23 electrons in a two-dimensional parabolic dot

N = 23 electrons have H = Σ½(pᵢ² + rᵢ²) + ΣV(rᵢⱼ) on ℝ², in oscillator units, with V = 1/r for each of 253 pair distances r. The ratio of the oscillator length to the effective Bohr radius is thus 1. E is the ground-state energy.

Bounds are rounded outwards (lower ones down, upper ones up), and the constants in the Onsager bound in the safe direction. Gaps come from the printed numbers.

Filling shells gives 2 × 1 + 4 × 2 + 6 × 3 + 8 × 4 + 3 × 5 = 75 for V = 0, of which 74 is internal. Keeping fractions x of the internal kinetic energy and y of the trap leaves 74√(xy).

Tangent: convexity in r² gives 1/r ≥ 3/(2 × 3.3) − r²/(2 × 3.3³). Over 253 pairs that uses 23 × 1/3.3³ = 0.64001 of the trap, so E ≥ 1 + 74√0.35999 + 379.5/3.3, at least 160.39.

Pairs: give them 0.15 of the kinetic energy and 0.69 of the trap, as 0.3p²/23 + 0.69r²/46 + 1/r each. Its levels are certified to be at least 0.4902 if even and 0.4915 if odd, and the Young diagram [2¹¹,1] allows the most even pairs, (253 − 110)/2 = 71.5. So E ≥ 1 + 74√(0.85 × 0.31) + 71.5 × 0.4902 + 181.5 × 0.4915 ≥ 163.24. Giving them everything, as Hall and Post do, yields 155.37.

Onsager: centre a countercharge 23 on the centre of mass, ρ = 0, with surface density ∝ √(4.35² − ρ²). In the plane its potential is at least 17.25π(1 − ρ²/37.845)/4.35, and its self-energy is 158.7π/4.35. Spreading each electron on a sphere of radius 4.35/√69 costs at most √69/4.35. As field energy is positive, ΣV + 0.65838 × ½Σρᵢ² ≥ 1 × (171.920 − 43.921) up to rounding, so E ≥ 1 + 74√0.34162 + 127.999, at least 172.25.

From above, average the C(10, 3) determinants of least quanta at internal frequency Ω. By relative quanta q, with 1/r in units of √(πΩ/2):
q | pairs | ⟨1/r⟩ | product
0 | 3011/128 | 1 | 23.523
1 | 2693/32 | 1/2 | 42.078
2 | 1727/64 | 1/2 | 13.492
3 | 1041/16 | 3/8 | 24.398
4 | 125/8 | 3/8 | 5.859
5 | 909/32 | 5/16 | 8.877
6 | 301/64 | 5/16 | 1.470
7 | 35/8 | 35/128 | 1.196
8 | 21/128 | 35/128 | 0.045
The sum is 120.938, so the energy is 1 + 37(Ω + 1/Ω) + 151.573√Ω, and Ω = 0.51 gives E ≤ 200.67.

Relative to the shift 200.67 − 75, the gaps are 32% for the tangent, 30% for pairs and 23% for Onsager, so 172.25 ≤ E ≤ 200.67.

For other N:
N | free | tangent point | tangent bound | radius | Onsager | Ω | upper
11 | 25 | 2.7 | 47.49 | 3.6 | 46.96 | 0.56 | 58.02
22 | 70 | 3.3 | 148.96 | 4.3 | 159.26 | 0.51 | 186.13
24 | 80 | 3.35 | 172.08 | 4.4 | 185.58 | 0.51 | 215.56
46 | 210 | 4.05 | 500.23 | 5.25 | 572.57 | 0.46 | 639.41